Raising a lower bound a few Pauli strings at a time: two C–F σ bonds of difluorocarbene with its F1–C–F3 angle at 160°, in a state of higher spin

Difluorocarbene (CF₂, SMILES F[C]F, with its heavy atoms numbered from the left), with its F1–C–F3 angle set to 160°. Bond lengths in Å: F1–C, C–F3 1.30. We keep 4 electrons in 4 localized RHF/6-31G orbitals, and freeze the other 20. Filled in the mean field: 1 = σ(F1–C), 2 = σ(C–F3). Empty: 3 = σ*(F1–C), 4 = σ*(C–F3).

Here we take a higher spin than the mean field has, and keep the same orbitals and geometry.

With 3 up and 1 down electron there are 16 determinants, which fit in 4 qubits. Qubits 1 and 2 say which orbital has no up electron, as 00, 10, 01 or 11 for orbitals 1 to 4, and qubits 3 and 4 say which holds the down electron. In Pauli strings, with rounded coefficients in millihartree and without its constant or any very small terms, H is defined as this sum:
129 X1 + 640 Z2 + 111 X3 − 561 Z4 − 127 X1Z2 + 10 Y1Y2 + 121 Z1X2 + 4 X1X3 − 168 Z1Z3 − 3 X1Z4 − 84 Z1X4 − 84 X2Z3 + 3 Z2X3 − 83 X2X4 − 13 Z2Z4 − 121 X3Z4 + 8 Y3Y4 + 23 Z3X4 − 22 X1X2Z3 − 6 X1Z2X3 + 5 Y1Y2X3 + 8 Z1X2X3 − 46 Z1Z2Z3 − 8 X1X2X4 + 2 Y1Y2Z4 − 26 Z1X2Z4 − 25 Z1Z2X4 − 6 X1X3Z4 + 5 X1Y3Y4 − 8 X1Z3X4 + 22 Z1X3X4 − 46 Z1Z3Z4 + 8 X2X3X4 − 25 X2Z3Z4 − 2 Z2Y3Y4 − 26 Z2Z3X4 + 4 X1X2X3X4 − 7 X1X2Z3Z4 + 15 X1Z2X3Z4 − 12 X1Z2Y3Y4 − 7 X1Z2Z3X4 − 12 Y1Y2X3Z4 + 12 Y1Y2Y3Y4 + 6 Y1Y2Z3X4 + 7 Z1X2X3Z4 − 6 Z1X2Y3Y4 − 108 Z1X2Z3X4 + 7 Z1Z2X3X4 − 17 Z1Z2Z3Z4

E₀ is the lowest eigenvalue of this H. Its energy is linear in the moments, the expectation values of Pauli strings. As H is real, we can take the state to be real, so that strings with an odd number of Y's have moment zero. Minimizing ⟨H⟩ over all values of the moments that meet a chosen set of necessary conditions is a semidefinite program, and gives a lower bound (the moment or sum-of-squares hierarchy, or bootstrap).

The conditions that we impose are:
- Box bounds: every moment is within ±1.
- The square O†O has ⟨O†O⟩ ≥ 0 for every real combination O of the operators in a chosen basis, so that their moment matrix ⟨A†B⟩ is positive semidefinite. The basis can hold 1 and any string, times i if it has an odd number of Y's. Products follow from X² = Y² = Z² = 1, XY = iZ, YZ = iX and ZX = iY. A moment enters the program when it first appears in H or in a condition, so a larger basis can bring new unknowns. So we test a candidate on the known part of its matrix, leaving out the operators whose products with it are new moments.

This H is small enough to diagonalize, so we do that first. To make a trial state, we take the main kets of the exact lowest state, and optimize and round their amplitudes. This trial state, which we don't normalize, gives an upper bound. Its kets give the qubits in order, with Z = 1 on 0 and Z = −1 on 1.
ψ = 100|0100⟩ + 100|1110⟩ − 57|1100⟩ − 57|0110⟩ + 7|0001⟩ + 7|1011⟩ − 5|1000⟩ + 5|0010⟩ + 5|1101⟩ − 5|0111⟩
Its energy is U ≈ −1499.560. By the gap we mean U minus the lower bound, and by a gain or loss a rise or fall of the lower bound. We also use E₀ to judge our progress and decide when to stop.

We start with these operators in the basis:
Basis: 1
The bound is then −2809.

At each step we look for single operators or small groups that would rule out the current minimizer, and shortlist them, mainly by cheap estimates that use ψ. We try each candidate by solving again, and keep the one that raises the bound most per operator. Those that we show or work through are picked afterwards: the winner, and a sample that favours large gains and violations. Choices are made before rounding, and ties or very near ties are broken arbitrarily. Gains, losses and computed bounds follow from the rounded gaps, so a very small gain or loss shows as zero. Moments, matrix entries, weights and other diagnostics are each rounded from unrounded values, so they can disagree in the last digits, or show as zero when small. Numbers are computed in floating point unless they are called proved. Proved bounds are rounded outwards, and the windows between them come from the printed numbers. By the minimizer we mean the optimal moments, taken near their analytic centre if they aren't unique.

The dual solution is a certificate: it writes ⟨H⟩ as the bound plus nonnegative terms, such as weighted squares. A term's slack is its value in ψ, so the slacks add up to the gap and show where the bound, or ψ, falls short. In a tight certificate, an operator's square can therefore have a large weight only if the operator nearly annihilates ψ. A certificate's split into squares isn't unique, so squares that we quote in different places can come from different splits. In tables, O combines the new operators, and perhaps some already in the basis, so that its square has a negative average at the minimizer.

Step 1. The gap is 1309. We try 22 candidates, and show 10.
Terms with most slack, taking at most one from each block: 121(1 − ⟨X3Z4⟩) has 224; 121(1 + ⟨Z1X2⟩) has 116; 108(1 − ⟨Z1X2Z3X4⟩) has 96.
The off-diagonal moments that lower the minimizer's energy most, relative to ψ, are ⟨X3Z4⟩ = 1 (−0.85 in ψ; coefficient −121 in ⟨H⟩, counting every term with this moment), ⟨Z1X2⟩ = −1 (−0.04 in ψ; coefficient 121 in ⟨H⟩) and ⟨Z1X2Z3X4⟩ = 1 (0.11 in ψ; coefficient −108 in ⟨H⟩).
add | O | ⟨O†O⟩ | in ψ | gain
X1, X3, X1Z4 | X1 + X3 − X1Z4 + 1 | −8.0 | 0.32 | 14
X1, X3, X3Z4 | X1 + X3 − X3Z4 + 1 | −8.0 | 0.32 | 229
X1, X1X3, X1X2Z3 | X1 + 0.8 X1X3 − 0.8 X1X2Z3 + 1 | −5.1 | 1.8 | 96
X1, X1X3, X1X3Z4 | X1 + X1X3 − X1X3Z4 + 1 | −8.0 | 0.32 | 229
X1, iY1Z3 | X1 + 0.7 iY1Z3 + 0.7 | −0.82 | 0.076 | 85
X1, X2Z3 | X1 − X2Z3 + 1 | −3.0 | 1.3 | 44
X1, X1Y3Y4, Z2Y3Y4 | X1 + X1Y3Y4 − Z2Y3Y4 + 1 | −8.0 | 0.71 | 20
X1, iY1X2Z3X4 | X1 + 0.7 iY1X2Z3X4 + 0.7 | −0.82 | 0.63 | 68
iZ1Y3, Z1Z3, Z1Z2Z3 | iZ1Y3 + Z1Z3 + Z1Z2Z3 | −3.0 | 1.0 | 164
Z1Z3, Z1Z2Z3 | Z1Z3 + Z1Z2Z3 − 1 | −3.0 | 1.0 | 92
We keep X1, X3 and X3Z4.

Step 2. The gap is 1080. We try 54 candidates, and show 9.
(a) The minimizer has ⟨Z1Z2Z3⟩ = 1 (−0.50 in ψ), ⟨Z1X2⟩ = −1 (−0.04 in ψ; coefficient 121 in ⟨H⟩), ⟨X2Z3⟩ = 1 (0.04 in ψ; coefficient −84 in ⟨H⟩), ⟨Z2⟩ = −1 and ⟨Z1Z3⟩ = 1. For O = X3 + iZ1Y3 + 0.8 iX2Y3 + 0.8 iZ1Z2Y3,
⟨O†O⟩ = 3.28 − 2⟨Z1Z3⟩ − 1.6⟨X2Z3⟩ − 1.6⟨Z1Z2Z3⟩ + 1.6⟨Z1X2⟩ + 1.6⟨Z2⟩ = 3.28 − 2.00 − 1.60 − 1.60 − 1.60 − 1.60 = −5.12, against 1.4 in ψ.
Adding iZ1Y3, iX2Y3 and iZ1Z2Y3 would bring in the new moments ⟨Y1Y3⟩ and ⟨Y1Z2Y3⟩, and constrain ⟨Z1X2⟩, ⟨Z1Z3⟩, ⟨X2Z3⟩, ⟨Z1Z2Z3⟩ and 4 more, whose box-bound terms have slack 116 + 83 + 80 + 69 + 80 = 428. They gain 322, and separately they gain 2, 1 and 1.
(b) The minimizer has ⟨Z2Z4⟩ = 1 (−0.99 in ψ) and ⟨Z4⟩ = 0.98. For O = X3 + Z2X3 − X3Z4,
⟨O†O⟩ = 3 + 2⟨Z2⟩ − 2⟨Z4⟩ − 2⟨Z2Z4⟩ = 3.00 − 2.00 − 1.96 − 2.00 = −2.96, against 1.0 in ψ.
Adding Z2X3 would constrain ⟨Z2Z4⟩, ⟨X1Z2X3⟩, ⟨Z2⟩ and ⟨Z2X3⟩, whose box-bound terms have slack 26 + 12 + 7 + 6 = 51. It gains 30.
Gains from other candidates: iY1X2 → 73; Z1Z3 → 92; Z1X4 → 78; Y1Y2Z4 → 12; iZ1X3Y4 → 78; iX2X3Y4 → 77; X2Z3Z4 → 25.
We keep iZ1Y3, iX2Y3 and iZ1Z2Y3. To see why iZ1Y3 and iZ1Z2Y3 go together, note that iZ1Y3|0100⟩ = −iZ1Z2Y3|0100⟩. So this ket of ψ is annihilated by iZ1Y3 + iZ1Z2Y3. Its square averages to 0.022 in ψ, against 1.0 for iZ1Y3 alone. The new certificate has iZ1Y3 in the square of iZ1Y3 + 0.79 iZ1Z2Y3 + 0.21 X3 + 0.15 iX2Y3 + …, with weight 406, and its cross terms with iZ1Y3 supply all of the coefficient 121 of ⟨Z1X2⟩ in ⟨H⟩.

Step 3. The gap is 758. We try 51 candidates, and show 11.
Terms with most slack: the square of iZ1Y3 + 0.67 X3Z4 + 0.51 iX2Y3 − 0.3 + … with weight 105 has 121; 108(1 − ⟨Z1X2Z3X4⟩) has 96.
Off the diagonal, the energy is lowered most by ⟨X3Z4⟩ = 0.18 (−0.85 in ψ; coefficient −121 in ⟨H⟩), ⟨Z1X2Z3X4⟩ = 1 (0.11 in ψ; coefficient −108 in ⟨H⟩) and ⟨Z1X4⟩ = 1 (0.04 in ψ; coefficient −84 in ⟨H⟩).
The minimizer has ⟨X1Z2X3⟩ = 1 (−0.99 in ψ; coefficient −6 in ⟨H⟩), ⟨Z4⟩ = 0.98 and ⟨X1Z2X3Z4⟩ = −1. For O = X3 − X1Z2 − X3Z4,
⟨O†O⟩ = 3 − 2⟨X1Z2X3⟩ − 2⟨Z4⟩ + 2⟨X1Z2X3Z4⟩ = 3.00 − 2.00 − 1.96 − 2.00 = −2.96, against 1.0 in ψ.
Adding X1Z2 would bring in the new moment ⟨X1Y2Y3⟩, and constrain ⟨X1Z2⟩ and ⟨X1Z2X3⟩, whose box-bound terms have slack 19 + 12 = 31. It gains 24.
Other candidates:
add | O | ⟨O†O⟩ | in ψ | gain
iY1X4 | X1 + 0.7 iY1X4 + 0.7 | −0.82 | 0.72 | 59
iY3X4 | iZ1Y3 − iY3X4 + iZ1Z2Y3 | −3.0 | 1.0 | 161
iY3X4, iZ1Y3Z4, iZ2Y3X4 | iZ1Y3 + iZ1Z2Y3 − 0.9 iY3X4 − 0.9 iZ2Y3X4 − 0.6 iZ1Y3Z4 | −9.2 | 0.40 | 283
iY3X4, iZ2Y3X4, Z2Y3Y4 | iY3X4 + iZ2Y3X4 − 0.8 iZ1Y3 − 0.8 Z2Y3Y4 | −5.1 | 1.3 | 274
Z3X4 | iZ1Y3 + Z3X4 + iZ1Z2Y3 | −3.0 | 1.0 | 43
iZ1Y3Z4 | iZ1Y3 + iZ1Z2Y3 − iZ1Y3Z4 | −3.0 | 1.0 | 51
iZ1X2Y3X4 | iZ1X2Y3X4 − 0.9 iZ1Y3 − 0.8 iX2Y3 − 0.7 X3Z4 | −2.1 | 1.9 | 199
X2X3X4 | X1 + X2X3X4 + 1 | −3.0 | 1.4 | 199
Z2Z3X4 | iZ1Y3 + iZ1Z2Y3 + Z2Z3X4 | −3.0 | 1.0 | 44
iZ1Z2Y3Z4 | iZ1Y3 + iZ1Z2Y3 − iZ1Z2Y3Z4 | −3.0 | 1.0 | 27
We keep iZ1X2Y3X4. The new certificate has iZ1X2Y3X4 in the square of X3Z4 − 0.6 X3 − 0.55 iZ1X2Y3X4 + 0.46 iZ1Y3 + …, with weight 164, and its cross terms with iZ1X2Y3X4 supply all of the coefficient −83 of ⟨X2X4⟩ in ⟨H⟩.

Step 4. The gap is 559. We try 52 candidates, and show 7.
Off the diagonal, the energy is lowered most by ⟨X3Z4⟩ = 0.22 (−0.85 in ψ; coefficient −121 in ⟨H⟩), ⟨Z1X4⟩ = 1 (0.04 in ψ; coefficient −84 in ⟨H⟩) and ⟨Z1X2Z4⟩ = 1 (−0.04 in ψ; coefficient −26 in ⟨H⟩).
The minimizer has ⟨X1Z4⟩ = 1 (−0.85 in ψ; coefficient −3 in ⟨H⟩), ⟨X1⟩ = −1.00 and ⟨Z4⟩ = 0.94. For O = X3 + X1X3 − X3Z4,
⟨O†O⟩ = 3 + 2⟨X1⟩ − 2⟨Z4⟩ − 2⟨X1Z4⟩ = 3.00 − 2.00 − 1.88 − 2.00 = −2.88, against 1.0 in ψ.
Adding X1X3 would constrain ⟨X1X2Z3⟩ and ⟨X1Z4⟩, whose box-bound terms have slack 24 + 6 = 30. It gains 97.
Other candidates:
add | O | ⟨O†O⟩ | in ψ | gain
X1X3, iZ2Y3X4 | X3 + iZ2Y3X4 + 0.8 X1X3 − 0.8 iZ1Z2Y3 | −5.1 | 1.1 | 184
Z1X2X3 | iX2Y3 + Z1X2X3 − iZ1X2Y3X4 | −2.9 | 1.8 | 98
Z1X2Z4 | Z1X2Z4 + 0.6 X3Z4 − 0.6 iZ1X2Y3X4 − 0.6 | −1.7 | 2.9 | 46
Z1X3X4 | X3 + iZ1Y3 − Z1X3X4 | −2.9 | 1.8 | 107
Z2Z3X4 | iZ1Y3 + iZ1Z2Y3 + Z2Z3X4 | −3.0 | 1.0 | 44
iZ1Y2X3Z4 | X1 − 0.7 iZ1Y2X3Z4 + 0.7 | −0.82 | 0.72 | 64
We keep Z1X3X4.

Step 5. The gap is 452. We try 50 candidates, and show 8.
The minimizer has ⟨Z1Z2X3X4⟩ = −1 (0.08 in ψ; coefficient 7 in ⟨H⟩), ⟨Z1Z2X4⟩ = 1 (−0.04 in ψ; coefficient −25 in ⟨H⟩), ⟨X3⟩ = −0.03 (−0.85 in ψ; coefficient 111 in ⟨H⟩), ⟨Z2⟩ = −0.99, ⟨Z1X4⟩ = 0.23 and ⟨Z1X3X4⟩ = −0.15. For O = Z1Z2X3X4 + 0.7 Z1X3X4 − 0.6 X3 + 0.6,
⟨O†O⟩ = 2.21 + 1.4⟨Z2⟩ − 1.2⟨Z1Z2X4⟩ + 1.2⟨Z1Z2X3X4⟩ − 0.84⟨Z1X4⟩ + 0.84⟨Z1X3X4⟩ − 0.72⟨X3⟩ = 2.21 (diagonal) − 4.08 (cross terms) = −1.87, against 1.5 in ψ.
Adding Z1Z2X3X4 would constrain ⟨Z1Z2X4⟩ and ⟨Z1Z2X3X4⟩, whose box-bound terms have slack 26 + 8 = 34. It gains 64.
Other candidates:
add | O | ⟨O†O⟩ | in ψ | gain
Y1Y3 | Y1Y3 − 0.7 iZ1Y3 + 0.7 iZ1X2Y3X4 | −0.91 | 0.77 | 63
Y2Y3 | Y2Y3 + 0.8 iX2Y3 − 0.8 iZ1X2Y3X4 | −1.2 | 0.71 | 67
Z2X3 | X3 + Z2X3 − X3Z4 | −2.9 | 1.0 | 87
Z1X2X3 | Z1X2X3 − 0.8 X3Z4 + 0.8 | −1.1 | 3.6 | 84
Z2X3Z4 | X3 − X3Z4 − Z2X3Z4 | −2.9 | 1.0 | 56
X1Z2Y3Y4 | X1 − X1Z2Y3Y4 + 1 | −3.0 | 1.3 | 12
iY1Z2X3X4 | iZ1Y3 + iZ1Z2Y3 + iY1Z2X3X4 | −3.0 | 1.0 | 48
We keep Z2X3. Note that Z2X3|0100⟩ = −X3|0100⟩. So this ket of ψ is annihilated by Z2X3 + X3. Its square averages to 0.022 in ψ, against 1.0 for Z2X3 alone. The new certificate has Z2X3 in the square of X3 + 0.64 Z2X3 + 0.27 iZ1Y3 − 0.09 Z1X3X4 + …, with weight 217, and its cross terms with Z2X3 supply all of the coefficient −25 of ⟨Z1Z2X4⟩ in ⟨H⟩.

Step 6. The gap is 365. We try 50 candidates, and show 10.
Off the diagonal, the energy is lowered most by ⟨X3Z4⟩ = 0.26 (−0.85 in ψ; coefficient −121 in ⟨H⟩), ⟨Z1X2Z4⟩ = 1 (−0.04 in ψ; coefficient −26 in ⟨H⟩), ⟨X1X2Z3⟩ = 1 (−0.07 in ψ; coefficient −22 in ⟨H⟩) and ⟨X1Z2⟩ = 1 (0.85 in ψ; coefficient −127 in ⟨H⟩).
The minimizer has ⟨Y1Y2X3Z4⟩ = 1 (0.04 in ψ; coefficient −12 in ⟨H⟩), ⟨Y1Y2Y3Y4⟩ = −1 (−0.11 in ψ; coefficient 12 in ⟨H⟩), ⟨Z2⟩ = −0.97, ⟨Z3X4⟩ = −0.28 and ⟨Z2Z3X4⟩ = 0.37. For O = iZ1Y3 + iX1Y2Z3Z4 + 0.7 iZ1Z2Y3 + 0.6 Z1X3X4,
⟨O†O⟩ = 2.85 − 2⟨Y1Y2X3Z4⟩ + 1.4⟨Z2⟩ − 1.2⟨Z3X4⟩ + 1.2⟨Y1Y2Y3Y4⟩ − 0.84⟨Z2Z3X4⟩ = 2.85 − 2.00 − 1.36 + 0.34 − 1.20 − 0.31 = −1.68, against 1.3 in ψ.
Adding iX1Y2Z3Z4 would bring in the new moments ⟨X1Y2Y3⟩, ⟨X1Y2Y3Z4⟩ and ⟨Y1Z2X3Y4⟩, and constrain ⟨Y1Y2X3Z4⟩ and ⟨Y1Y2Y3Y4⟩, whose box-bound terms have slack 11 + 11 = 22. It gains 20.
Other candidates:
add | O | ⟨O†O⟩ | in ψ | gain
X1X3 | X1X3 − Z2X3 − X3Z4 | −2.9 | 1.0 | 113
Y1Y3 | Y1Y3 − 0.8 iZ1Y3 + 0.8 iZ1X2Y3X4 | −1.2 | 0.88 | 81
X1Z4 | X1 − X1Z4 + 1 | −2.9 | 1.0 | 30
X2Z3 | X1 − 0.8 X2Z3 + 0.8 | −1.1 | 1.0 | 31
Y1Y2X3 | X3 + Y1Y2X3 − iZ1Z2Y3 | −2.8 | 2.0 | 44
Z1X2X3 | Z1X2X3 − 0.8 X3Z4 + 0.8 | −1.3 | 3.6 | 57
Y2Y3Z4 | Y2Y3Z4 + 0.7 iX2Y3 + 0.7 iZ1Z2Y3 | −0.78 | 0.65 | 38
X1X2X3X4 | X1 + X1X2X3X4 + 1 | −3.0 | 1.4 | 31
iY1Z2X3X4 | iZ1Y3 + iZ1Z2Y3 + iY1Z2X3X4 | −2.9 | 1.0 | 31
We keep X1X3. The new certificate has X1X3 in the square of X1X3 − 0.64 Z2X3 + 0.56 X3 + 0.45 iZ1Y3 + …, with weight 100, and its cross terms with X1X3 supply 113 of the coefficient 129 of ⟨X1⟩ in ⟨H⟩.

Step 7. The gap is 252.3. We try 50 candidates, and show 9.
Off the diagonal, the energy is lowered most by ⟨X3Z4⟩ = 0.53 (−0.85 in ψ; coefficient −121 in ⟨H⟩), ⟨Z1X2Z4⟩ = 1 (−0.04 in ψ; coefficient −26 in ⟨H⟩) and ⟨Z1X2⟩ = −0.21 (−0.04 in ψ; coefficient 121 in ⟨H⟩).
add | O | ⟨O†O⟩ | in ψ | gain
iX2Y4 | iX2Y4 + 0.8 iX2Y3 + 0.8 X3Z4 | −1.2 | 2.3 | 22.9
Z2Z4 | Z2Z4 + 0.9 X1X3 + 0.8 | −1.6 | 0.49 | 22.4
Z1X2X3 | Z1X2X3 − 0.9 X3Z4 + 0.9 | −1.8 | 4.2 | 56.0
iY1X2Z4 | X1X3 − Z2X3 − iY1X2Z4 | −2.8 | 1.4 | 38.2
iX2Y3Z4 | iX2Y3Z4 + 0.6 X1X3 − 0.6 iZ1Y3 − 0.6 iX2Y3 | −1.7 | 1.0 | 44.9
Y2Y3Z4 | Y2Y3Z4 + 0.7 iX2Y3 + 0.7 iZ1Z2Y3 | −0.76 | 0.65 | 40.3
X1X2X3X4 | X1 + X1X2X3X4 + 1 | −2.7 | 1.4 | 32.2
Y1X2Z3Y4 | X1X3 − Z2X3 − Y1X2Z3Y4 | −2.8 | 1.2 | 18.2
iY1Z2X3X4 | iZ1Y3 + iZ1Z2Y3 + iY1Z2X3X4 | −2.9 | 1.0 | 27.7
We keep Z1X2X3.

Step 8. The gap is 196.3. We try 50 candidates, and show 8.
(a) The minimizer has ⟨X1X3Z4⟩ = −0.57 (0.99 in ψ; coefficient −6 in ⟨H⟩), ⟨Z2⟩ = −0.98 and ⟨X1Z2X3Z4⟩ = −1. For O = X3 + 0.9 Z2X3 + 0.9 X1Z2Z4,
⟨O†O⟩ = 2.62 + 1.8⟨Z2⟩ + 1.8⟨X1Z2X3Z4⟩ + 1.62⟨X1X3Z4⟩ = 2.62 − 1.76 − 1.80 − 0.92 = −1.86, against 0.64 in ψ.
Adding X1Z2Z4 would bring in 6 new moments, and constrain ⟨Y1Y2X3Z4⟩ and ⟨Y1Y2Y3Y4⟩, whose box-bound terms have slack 11 + 11 = 22. It gains 39.3.
(b) The minimizer has ⟨X1X2X3X4⟩ = −1 (0.11 in ψ; coefficient 4 in ⟨H⟩), ⟨X2X3X4⟩ = −1 (−0.06 in ψ; coefficient 8 in ⟨H⟩) and ⟨X1⟩ = −0.86. For O = X1 + X1X2X3X4 + 1,
⟨O†O⟩ = 3 + 2⟨X2X3X4⟩ + 2⟨X1⟩ + 2⟨X1X2X3X4⟩ = 3.00 − 2.00 − 1.72 − 2.00 = −2.72, against 1.4 in ψ.
Adding X1X2X3X4 would constrain ⟨X1X2X4⟩, ⟨X2X3X4⟩, ⟨X1Z3X4⟩, ⟨Y1Y2Z3X4⟩ and ⟨X1X2X3X4⟩, whose box-bound terms have slack 8 + 8 + 7 + 6 + 4 = 33. It gains 28.7.
Gains from other candidates: X1Z4 → 22.5; iX1X2Y3 → 21.5; iY1X3X4 → 24.4; X1Z2Z3X4 → 25.0; iY1Y2Y3X4 → 28.0; iY1Z2Z3Z4 → 33.3.
We keep X1Z2Z4. Note that X1Z2Z4|0100⟩ = −X1|0100⟩. So this ket of ψ is annihilated by X1Z2Z4 + X1. Its square averages to 0.015 in ψ, against 1.0 for X1Z2Z4 alone. The new certificate has X1Z2Z4 in the square of X1Z2Z4 + 0.89 X1 + 0.42 Z2X3 + 0.18 X3 + …, with weight 42, and its cross terms with X1Z2Z4 supply all of the coefficient 15 of ⟨X1Z2X3Z4⟩ in ⟨H⟩.

Step 9. The gap is 157.0. We try 50 candidates, and show 6.
Terms with most slack: the square of X3Z4 − 0.44 X3 + 0.35 X1X3 − 0.38 + … with weight 130 has 24; 12(1 − ⟨X1Z2Y3Y4⟩) has 11; 10(1 + ⟨Y1Y2⟩) has 9.
Off the diagonal, the energy is lowered most by ⟨X3Z4⟩ = −0.11 (−0.85 in ψ; coefficient −121 in ⟨H⟩), ⟨Z2Z3X4⟩ = 0.53 (0.04 in ψ; coefficient −26 in ⟨H⟩), ⟨X1Z2Y3Y4⟩ = 1 (0.04 in ψ; coefficient −12 in ⟨H⟩) and ⟨Z3X4⟩ = −0.47 (−0.04 in ψ; coefficient 23 in ⟨H⟩).
add | O | ⟨O†O⟩ | in ψ | gain
iY1X2X3 | iY1X2X3 − 0.6 Z2X3 + 0.6 iZ1X2Y3X4 − 0.5 Z1X3X4 | −1.3 | 1.8 | 31.3
X2X3X4 | X1 + X2X3X4 + 1 | −2.7 | 1.4 | 21.9
iZ2Y3X4 | X1X3 + 0.9 iZ2Y3X4 + 0.8 X3 | −1.5 | 1.2 | 22.8
X1X2X3X4 | X1 + X1X2X3X4 + 1 | −2.7 | 1.4 | 27.3
iX1Z2Y3X4 | X3 + Z2X3 + iX1Z2Y3X4 | −2.9 | 1.0 | 37.7
Z1X2X3Z4 | Z1X2X3Z4 + 0.8 X1Z2Z4 − 0.7 Z1X2X3 | −1.0 | 0.77 | 16.5
We keep iX1Z2Y3X4. The new certificate has iX1Z2Y3X4 in the square of iZ1Z2Y3 + 0.8 iZ1Y3 − 0.35 X3Z4 − 0.25 iX1Z2Y3X4 + …, with weight 72.

Step 10. The gap is 119.3. We try 50 candidates, and show 7.
add | O | ⟨O†O⟩ | in ψ | gain
Z4 | Z4 + 0.8 iZ1X2Y3X4 + 0.7 iX1Z2Y3X4 − 0.6 X1Z2Z4 | −2.5 | 1.4 | 43.2
iZ3Y4 | iZ3Y4 + 0.9 X1X3 − 0.9 Z2X3 | −2.3 | 1.3 | 15.2
Y1Y2X3 | Y1Y2X3 + 0.7 X1Z2Z4 + 0.6 X3Z4 − 0.6 Z1X2X3 | −1.7 | 0.38 | 23.5
Y1Y2Z4 | Y1Y2Z4 + 0.8 iX1Z2Y3X4 + 0.8 iZ1X2Y3X4 | −1.5 | 2.2 | 17.9
X2X3X4 | X2X3X4 + 0.9 X1 + 0.9 | −2.3 | 1.3 | 19.9
Y1Y2X3Z4 | Y1Y2X3Z4 + 0.8 X3 − 0.8 iZ1Z2Y3 | −1.5 | 1.7 | 14.6
iY1Y2Y3X4 | iY1Y2Y3X4 + 0.7 X1Z2Z4 + 0.6 iZ1Z2Y3 − 0.6 iZ1X2Y3X4 | −1.9 | 0.83 | 20.9
We keep Z4. Note that Z4|0100⟩ = |0100⟩. So this ket of ψ is annihilated by Z4 − 1. Its square averages to 0.022 in ψ, against 1.0 for Z4 alone. The new certificate has Z4 in the square of Z4 + 0.91 X3Z4 + 0.88 X1X3 − 1.01 + …, with weight 36, and its cross terms with Z4 supply 65 of the coefficient 111 of ⟨X3⟩ in ⟨H⟩.

Step 11. The gap is 76.1. We try 50 candidates, and show 12.
Terms with most slack: the square of iZ1Z2Y3 + 0.76 iZ1Y3 − 0.56 X3 + 0.45 + … with weight 98 has 12; 8.0(1 − ⟨X1X2X4⟩) has 8.
(a) The minimizer has ⟨X1X2Z3Z4⟩ = 1 (−0.08 in ψ; coefficient −7 in ⟨H⟩), ⟨Y1Y2Z4⟩ = −1 (−0.07 in ψ; coefficient 2 in ⟨H⟩) and ⟨Z1Z2Z3⟩ = −0.47. For O = Y1Y2X3Z4 + 0.8 X3 − 0.8 iZ1Z2Y3,
⟨O†O⟩ = 2.28 + 1.6⟨Y1Y2Z4⟩ − 1.6⟨X1X2Z3Z4⟩ + 1.28⟨Z1Z2Z3⟩ = 2.28 − 1.60 − 1.60 − 0.60 = −1.52, against 1.7 in ψ.
Adding Y1Y2X3Z4 would bring in the new moment ⟨X1Y2Y4⟩, and constrain ⟨X1X2Z3Z4⟩, ⟨Y1Y2X3⟩ and ⟨Y1Y2Z4⟩, whose box-bound terms have slack 8 + 5 + 2 = 15. It gains 23.3.
(b) The minimizer has ⟨Y1Y2X3⟩ = −1 (0.04 in ψ; coefficient 5 in ⟨H⟩), ⟨X3⟩ = 0.13 (−0.85 in ψ; coefficient 111 in ⟨H⟩), ⟨Z4⟩ = 0.98, ⟨X3Z4⟩ = 0.13 and ⟨Y1Y2X3Z4⟩ = 0.02. For O = Y1Y2X3 − 0.7 Z4 + 0.6 X3Z4 + 1,
⟨O†O⟩ = 2.85 − 1.4⟨Y1Y2X3Z4⟩ + 1.2⟨Y1Y2Z4⟩ + 2⟨Y1Y2X3⟩ − 0.84⟨X3⟩ − 1.4⟨Z4⟩ + 1.2⟨X3Z4⟩ = 2.85 (diagonal) − 4.55 (cross terms) = −1.70, against 1.1 in ψ.
Adding Y1Y2X3 would constrain ⟨Y1Y2X3⟩ and ⟨Y1Y2Z4⟩, whose box-bound terms have slack 5 + 2 = 7. It gains 18.7.
Gains from other candidates: iY1X2 and iY1X3X4 → 27.6; iY3X4 → 9.4; iX1Y2Z3 → 7.9; X1X2X4 → 19.5; iX1Y3X4 → 18.0; X1Y3Y4 → 7.9; X2X3X4 → 19.3; X1X2X3X4 → 17.1; iX1X2Y3Z4 → 12.8; Y1X2Y3X4 → 10.8.
We keep Y1Y2X3Z4. The new certificate has Y1Y2X3Z4 in the square of Z1X2X3 − 0.98 Z2X3 − 0.84 Y1Y2X3Z4 + 0.12 iZ1Z2Y3 + …, with weight 34, and its cross terms with Y1Y2X3Z4 supply all of the coefficient −7 of ⟨X1X2Z3Z4⟩ in ⟨H⟩.

Step 12. The gap is 52.8. We try 50 candidates, and show 7.
Terms with most slack: the square of X3 − 0.54 iZ1Z2Y3 − 0.45 iZ1Y3 − 0.44 X3Z4 + … with weight 174 has 9; 8.0(1 − ⟨X1X2X4⟩) has 8; 7.0(1 + ⟨Z1Z2X3X4⟩) has 8.
add | O | ⟨O†O⟩ | in ψ | gain
Z2 | Z2 + 0.8 Z1X3X4 + 0.7 | −1.0 | 0.80 | 8.2
iY1Z3, Z1Z3, Y1X2Y3X4 | iY1Z3 + Z1Z3 − Y1X2Y3X4 + iZ1X2Y3X4 | −7.4 | 0.78 | 32.0
X2X4 | X3 + X1X3 + X2X4 | −2.7 | 1.4 | 21.3
iX1X2Y4 | iX1X2Y4 − 0.7 Z4 + 0.7 X3Z4 + 0.6 iX2Y3 | −2.2 | 3.3 | 18.4
iZ1Z2Y4 | X3Z4 + iZ1Z2Y4 − 0.6 X3 − 0.6 Y1Y2X3Z4 | −1.7 | 1.9 | 9.9
X2X3X4 | X1 + X2X3X4 + 1 | −2.7 | 1.4 | 21.0
iZ1Y2Z3X4 | iZ1Y2Z3X4 − 0.6 iX2Y3 + 0.6 iZ1Z2Y3 − 0.6 Y1Y2X3Z4 | −1.4 | 2.1 | 12.9
We keep X2X4.

Step 13. The gap is 31.5. We try 50 candidates, and show 9.
Terms with most slack: 7.0(1 + ⟨Z1Z2X3X4⟩) has 8; the square of X3 − 0.46 iZ1Z2Y3 + 0.44 Z2X3 − 0.38 iZ1Y3 + … with weight 146 has 7; 5.0(1 + ⟨X1Y3Y4⟩) has 5.
add | O | ⟨O†O⟩ | in ψ | gain
Z1X4 | Z2X3 + 0.7 X3 + 0.7 Z1X4 | −0.89 | 0.64 | 8.6
Y2Y4 | Y2Y4 − 0.7 iX2Y3 − 0.7 X2X4 | −0.78 | 0.69 | 2.9
Z2Z4, iZ1X3Y4 | Z2Z4 + 0.6 Z4 + 0.6 iZ1X3Y4 − 0.6 iX1Z2Y3X4 | −1.6 | 0.92 | 20.0
iZ1Y2X3 | iZ1Y2X3 − 0.7 X2X4 − 0.7 Z1X2X3 | −0.89 | 0.64 | 12.9
iX1Y3X4 | Z4 − X1Z2Z4 − iX1Y3X4 | −2.7 | 1.3 | 8.0
iZ2Y3X4 | Z4 − X1Z2Z4 + iZ2Y3X4 | −2.7 | 1.3 | 11.3
Z2Z3X4 | iZ1Y3 + 0.7 iZ1Z2Y3 + 0.7 Z2Z3X4 | −0.89 | 0.64 | 10.5
Y1Z2X3Y4 | Y1Z2X3Y4 − 0.9 Z1X3X4 + 0.8 Z1X2X3 − 0.8 Y1Y2X3Z4 − 0.4 iX1Z2Y3X4 | −0.39 | 0.13 | 2.4
iZ1Z2X3Y4 | Z4 + 0.7 iZ1Z2X3Y4 − 0.7 | −0.79 | 0.71 | 10.4
We keep iZ1Y2X3. Note that iZ1Y2X3|0100⟩ = Z1X2X3|0100⟩. So this ket of ψ is annihilated by iZ1Y2X3 − Z1X2X3. Its square averages to 0.022 in ψ, against 1.0 for iZ1Y2X3 alone. The new certificate has iZ1Y2X3 in the square of iZ1Y2X3 − 0.99 Z1X2X3 − 0.85 X3 − 0.61 Z2X3 + …, with weight 103.

Step 14. The gap is 18.64. We try 50 candidates, and show 10.
Terms with most slack: the square of X3 − 0.57 X3Z4 − 0.49 X1Z2Z4 + 0.37 Z4 + … with weight 108 has 7.3; 5.0(1 + ⟨X1Y3Y4⟩) has 4.8.
add | O | ⟨O†O⟩ | in ψ | gain
X1Z2, Z2Y3Y4 | X1Z2 + Z2Y3Y4 − 1 | −2.7 | 1.3 | 11.83
X1Y2Y4 | iZ1Y3 + 0.9 iZ1Z2Y3 + 0.7 X1Y2Y4 + 0.5 X2X4 | −0.31 | 0.074 | 2.34
Y1Z2Y4 | iZ1Z2Y3 + 0.7 iZ1Y3 − 0.7 Y1Z2Y4 | −0.78 | 0.58 | 5.72
iX1Y3X4 | Z4 − X1Z2Z4 − iX1Y3X4 | −2.7 | 1.3 | 8.37
iX1Z3Y4 | X3 − 0.7 X3Z4 + 0.7 iX1Z3Y4 | −0.80 | 0.54 | 7.65
Y2Y3Z4 | Y2Y3Z4 + 0.7 iX2Y3 − 0.7 X2X4 | −0.79 | 0.69 | 2.18
iZ2Y3X4 | Z4 − X1Z2Z4 + iZ2Y3X4 | −2.7 | 1.3 | 10.08
iX1Z2Z3Y4 | X1X3 − Z2X3 − iX1Z2Z3Y4 | −2.7 | 1.3 | 9.26
Z1Y2Z3Y4 | Z1X2X3 − 0.7 iZ1Y2X3 − 0.7 Z1Y2Z3Y4 | −0.73 | 0.61 | 3.90
Z1Z2Z3Z4 | Z1Z2Z3Z4 + 0.9 Z1X3X4 − 0.6 X1Z2Z4 + 0.8 | −0.69 | 1.2 | 2.79
We keep iZ2Y3X4.

Steps 15 to 19, showing only what we keep:
step | gap | add | O | ⟨O†O⟩ | in ψ | gain
15 | 8.56 | iY1Y2Y3X4 | Z4 − X1Z2Z4 − iY1Y2Y3X4 + iZ1X2Y3X4 | −1.1 | 0.39 | 5.40
16 | 3.16 | Z1Z2Z3 | Z1X2X3 − 0.8 iZ1Y2X3 − 0.6 Z1Z2Z3 | −0.39 | 0.51 | 1.81
17 | 1.349 | iZ1X3Y4 | Z4 + Z1X3X4 + iZ1X3Y4 − 0.9 X1Z2Z4 + 0.4 Z1Z2Z3 | −0.18 | 0.038 | 0.829
18 | 0.520 | iY3X4 | Z4 − 0.9 iY3X4 − 0.9 X1Z2Z4 − 0.9 iZ2Y3X4 + 0.5 Z1Z2Z3 | −0.11 | 0.037 | 0.246
19 | 0.274 | X1X2X3X4 | iY1Y2Y3X4 − 0.83 iZ1X2Y3X4 − 0.75 Z4 + 0.48 X1X2X3X4 − 0.09 iZ1Z2Y3 + 0.7 | −0.0031 | 0.010 | 0.145

With 23 operators added, the bound is −1499.689 and the gap is 0.129. We stop here, because little is left to gain in this way.

Putting every allowed operator into the basis would leave a gap of 0.124.

To see which of the first 18 choices still matter, we take each out of the final basis in turn:
operators | gain when added | loss if removed now
X1, X3, X3Z4 | 229 | 304
iZ1Y3, iX2Y3, iZ1Z2Y3 | 322 | 46.5
iZ1X2Y3X4 | 199 | 0.411
Z1X3X4 | 107 | 0.602
Z2X3 | 87 | 0.760
X1X3 | 113 | 0.778
Z1X2X3 | 56.0 | 28.53
X1Z2Z4 | 39.3 | 34.6
iX1Z2Y3X4 | 37.7 | 1.262
Z4 | 43.2 | 7.19
Y1Y2X3Z4 | 23.3 | 9.46
X2X4 | 21.3 | 0.488
iZ1Y2X3 | 12.9 | 0.361
iZ2Y3X4 | 10.08 | 5.02
iY1Y2Y3X4 | 5.40 | 1.163
Z1Z2Z3 | 1.81 | 0.287
iZ1X3Y4 | 0.829 | 0.277
iY3X4 | 0.246 | 0.264

The sum-of-squares certificate for the conditions that we chose, rounded to rational numbers and verified in exact arithmetic, proves E₀ ≥ −1499.689. These are some of its main squares:
weight | operator | slack
265 | X3 − 0.58 Z1X3X4 − 0.56 iZ1X3Y4 − 0.47 X3Z4 + … | 0.054
128 | iZ1Y2X3 − 0.95 Z1X2X3 + 0.44 iX1Z2Y3X4 − 0.43 iY3X4 + … | 0.027
76 | iZ1X3Y4 + 0.84 Z1X3X4 − 0.33 iY3X4 + 0.29 iY1Y2Y3X4 + … | 0.017
65 | iZ2Y3X4 + 0.5 iX1Z2Y3X4 + 0.39 iY3X4 + 0.39 iY1Y2Y3X4 + … | 0.017
48 | iZ1Y3 + 0.79 iZ1Z2Y3 − 0.41 iZ1X2Y3X4 + 0.35 iY1Y2Y3X4 + … | 0.006
35 | Z2X3 + 0.94 X3Z4 + 0.46 Z4 + 0.23 iX1Z2Y3X4 + … | 0.005

With the trial state, we have proved −1499.689 ≤ E₀ ≤ −1499.560, a window of 0.129. Our earlier diagonalization gave E₀ ≈ −1499.684, so the lower bound is off by 0.005 and the upper by 0.124.